Particular solutions in a convex heptagon

The vertices are A(1, 0), B(3, 0), C(5, 1), D(7, 4), E(2, 6), F(1, 6) and G(0, 2), anticlockwise. Enclose the lowest eigenvalues of the continuum −∇² with hard walls.

Bounds are rounded outwards (lower ones down, upper ones up), and the relative error ε is rounded up.

In polar coordinates about a corner, with θ = 0 on the next side and continuous across the polygon, write [ν] = J_ν(0.836r) sin νθ. If ν is a multiple of 180°/angle, this vanishes on both adjacent sides. The sum u of the terms below solves −∇²u = 0.836²u exactly, and is fitted to be small on the walls. Every fit starts from an accurate finite-element estimate of the level.

corner | angle | terms | r, θ at (3, 3) | value there
A | 116.57° | 2.08[1.544] + 3.63[3.088] | 3.606, 56.3° | 1.112
B | 153.43° | 0.71[1.173] + 1.95[2.346] − 3.9[3.519] | 3.000, 63.4° | 1.073
C | 150.26° | 1.46[1.198] − 1.01[2.396] − 2.27[3.594] | 2.828, 78.7° | 1.062
D | 78.11° | −0.62[2.304] | 4.123, 35.8° | −0.288
E | 158.20° | −1.37[1.138] + 3.26[2.276] − 4.04[3.413] | 3.162, 108.4° | −1.898
F | 104.04° | 0.47[1.730] − 6.45[3.460] | 3.606, 47.7° | −0.133
G | 139.40° | 1.45[1.291] + 2.75[2.583] + 2.29[3.874] | 3.162, 81.9° | 0.073

side | u at its midpoint, corner by corner | proved bound on its size along the side
AB | 0.0980 − 0.0221 + 1.4941 − 2.6038 + 1.0434 = 0.0096 | 0.012
BC | 0.6405 − 0.0752 − 0.7338 − 1.4154 + 1.5893 = 0.0054 | 0.012
CD | 1.4354 − 0.1880 − 2.1882 + 2.1792 − 1.2374 = 0.0010 | 0.017
DE | −0.145 + 0.184 − 0.464 + 1.296 − 0.875 = −0.004 | 0.022
EF | −1.597 + 1.330 + 0.374 − 0.009 − 0.074 = 0.024 | 0.025
FG | −0.6854 + 0.0087 + 0.5297 − 0.0133 + 0.1724 = 0.0121 | 0.015
GA | −0.6703 − 0.2025 + 0.0835 + 1.9900 − 1.1962 = 0.0045 | 0.016

On the disc of radius 2.4 about (3, 3), the angular mean of u is 1.001 J₀(0.836r), whose square integrates to 1.001²π×2.4²(J₀² + J₁²), with J₀ = 0.220 and J₁ = 0.576 at the rim. So ‖u‖ ≥ 2.62. Then ε = (wall maximum)√area/‖u‖ ≤ 0.025√28/2.62 ≤ 0.051, and Moler–Payne puts a level between 0.836²/(1 ± ε), in [0.664, 0.737]. It is λ₁, since finite elements prove λ₂ ≥ 1.65. Longer sums, with the wavenumber refitted, give:

terms | relative error ε | lower | upper | time
24 | 0.0091 | 0.694 | 0.708 | 0.4 s
32 | 0.0012 | 0.7005 | 0.7023 | 0.4 s
40 | 0.00012 | 0.70128 | 0.70146 | 0.6 s
48 | 2.3×10⁻⁵ | 0.701355 | 0.701388 | 0.6 s

With one corner left out and all 40 terms placed at the others, ε is 0.018 without C (ν = 1.198), 0.016 without G (ν = 1.291), 0.014 without B (ν = 1.173), 0.0085 without E (ν = 1.138), 0.0053 without A (ν = 1.544), 0.0014 without F (ν = 1.730) and 0.00051 without D (ν = 2.304).

Higher levels are enclosed in the same way, and numbered by finite-element bounds on their neighbours.

level | the one before ≤ | the next ≥ | ε, 48 terms | enclosure
2 | 0.702 | 1.78 | 1.1×10⁻⁵ | 1.664369 to 1.664406
3 | 1.67 | 2.88 | 2.3×10⁻⁵ | 1.802065 to 1.802149
4 | 1.81 | 3.25 | 7.1×10⁻⁵ | 2.92892 to 2.92935